Lower bounds from smaller clusters, for charges (+1, −1, −2, +2) of masses (10, 2, 2, 1) in a plane

Four point charges move in a continuous plane, with H = Σ pᵢ²/2mᵢ + Σᵢ<ⱼ qᵢqⱼ/rᵢⱼ and ħ = 1. Particles 1 to 4 have charges +1, −1, −2, +2 and masses 10, 2, 2, 1. E is the bottom of the spectrum, at zero total momentum. Labels such as 12 name groups of particles. Bound E by splitting H.

Bounds are rounded outwards (lower ones down, upper ones up). Gaps, and percentages of them, come from the printed numbers.

If H is split into pieces, E is at least the sum of their ground energies. An attraction −g/r with kinetic energy νk²/2, where the momentum k is conjugate to the separation, has the ground energy −2g²/ν. An isolated pair has ν = 1/mᵢ + 1/mⱼ:
attracting pairs | g | ν | energy alone
12 | 1 | 0.6 | −10/3
13 | 2 | 0.6 | −40/3
24 | 2 | 1.5 | −16/3
34 | 4 | 1.5 | −64/3

Drop the repulsions (14, 23) and divide each particle's kinetic energy equally among its attractions. Rounded down, the pairs get ν₁₂ = ν₁₃ = 0.3; ν₂₄ = ν₃₄ = 0.75, so E ≥ −2[1/0.3 + 4/0.3 + 4/0.75 + 16/0.75] ≥ −86.667. Better, particle 1 gives 0.38 to 12 and 0.62 to 13; 2 gives 0.39 to 12 and 0.61 to 24; 3 gives 0.81 to 13 and 0.19 to 34; 4 gives 0.16 to 24 and 0.84 to 34. Then ν₁₂ = 0.233; ν₁₃ = 0.467; ν₂₄ = 0.465; ν₃₄ = 0.935, and E ≥ −2[1/0.233 + 4/0.467 + 4/0.465 + 16/0.935] ≥ −77.144.

At zero total momentum p₁ can be eliminated, and any combination Σcₙpₙ with cⱼ − cᵢ = 1 (and c₁ = 0) is conjugate to the separation of i and j. A semidefinite program picks
k₁₂ = p₂ + 0.153p₃ + 0.277p₄, ν₁₂ = 0.335
k₁₃ = 0.278p₂ + p₃ + 0.573p₄, ν₁₃ = 0.497
k₂₄ = −0.501p₂ + 0.112p₃ + 0.499p₄, ν₂₄ = 0.805
k₃₄ = 0.135p₂ − 0.256p₃ + 0.744p₄, ν₃₄ = 1.283
To three decimals, Σνk² is 0.599p₂² + 0.599p₃² + 1.1p₄² + 0.2p₂·p₃ + 0.199p₂·p₄ + 0.199p₃·p₄, and twice the kinetic energy is 0.6p₂² + 0.6p₃² + 1.1p₄² + 0.2p₂·p₃ + 0.2p₂·p₄ + 0.2p₃·p₄. Unrounded, the latter minus the former is positive semidefinite. So E ≥ −2[1/0.335 + 4/0.497 + 4/0.805 + 16/1.283] ≥ −56.947.

A triple can also keep part of a repulsion. Each takes a positive part of the kinetic form, which fixes its three ν (rounded here, with their shares of the isolated values; the rest of each is spent in triples that lack that pair). Its energy is at least inf (hφ)/φ for its Hamiltonian h and any φ > 0 (Barta). Here log φ is a polynomial of 255 terms in compactified distances, and Bernstein expansions verify the infimum. With optimized shares:
123: potential −0.97/r₁₂ − 0.48/r₁₃ + 0.68/r₂₃, with ν₁₂ = 0.4188 (70%), ν₁₃ = 0.1427 (24%), ν₂₃ = 0.1936 (19%). Its pair 12 alone would have −4.493, and the triple is above −4.5632.
124: potential −0.03/r₁₂ − 0.04/r₂₄ + 0.02/r₁₄, with ν₁₂ = 0.01788 (3.0%), ν₂₄ = 0.02647 (1.8%), ν₁₄ = 0.00414 (0.38%). Its pair 24 alone would have −0.1209, and the triple is above −0.1839, by a smaller φ of 107 terms.
134: potential −1.52/r₁₃ − 2.8/r₃₄ + 1.98/r₁₄, with ν₁₃ = 0.4381 (73%), ν₃₄ = 0.9997 (67%), ν₁₄ = 0.3761 (34%). Its pair 34 alone would have −15.68, and the triple is above −15.9922.
234: potential −1.96/r₂₄ − 1.2/r₃₄ + 1.32/r₂₃, with ν₂₄ = 1.1271 (75%), ν₃₄ = 0.4947 (33%), ν₂₃ = 0.2503 (25%). Its pair 24 alone would have −6.817, and the triple is above −8.5743.
So E ≥ −4.5632 − 0.1839 − 15.9922 − 8.5743 ≥ −29.314.

From above, 200 correlated Gaussians give E ≤ −26.614, in ball arithmetic. Relative to that energy:
pieces | E ≥ | gap | seconds
pairs, equal shares | −86.667 | 226% | –
pairs, tuned shares | −77.144 | 190% | –
pairs, mixed momenta | −56.947 | 114% | 0.03
triples | −29.314 | 10% | 300
Thus −29.314 ≤ E ≤ −26.614, from the row for triples. Triples close 91% of the gap that pairs leave.

The rest is uncertified. The triples' own trial energies add up to −28.833, so up to about 18% of their gap comes from bounding them, and the rest from the splitting. With the repulsions dropped, the best triples would give about −54.9. In the Gaussian state the repulsion is 9.78 (14) and 7.32 (23), or 56% of the pairs' gap of 30.333. Each triple's mean in that state exceeds its bound. The last column is the loss, relative to |E|, of the best splitting without that triple and its copies.
triple | mean | excess, over all copies | loss without it
123 | −3.9718 | 0.5914 | 3.1%
124 | −0.1215 | 0.0624 | under 0.5%
134 | −15.0718 | 0.9204 | 38%
234 | −7.4497 | 1.1246 | 20%

The relaxations' optimal ⟨1/r⟩, beside the Gaussian state's:
pairs | coupling | pairs' optimum | triples' optimum | Gaussians
12 | −1 | 11.9 | 7.0 | 5.26
13 | −2 | 16.1 | 9.5 | 9.74
14 | +2 | dropped | 4.1 | 4.89
23 | +2 | dropped | 3.5 | 3.66
24 | −2 | 9.94 | 5.5 | 4.49
34 | −4 | 12.5 | 9.0 | 9.16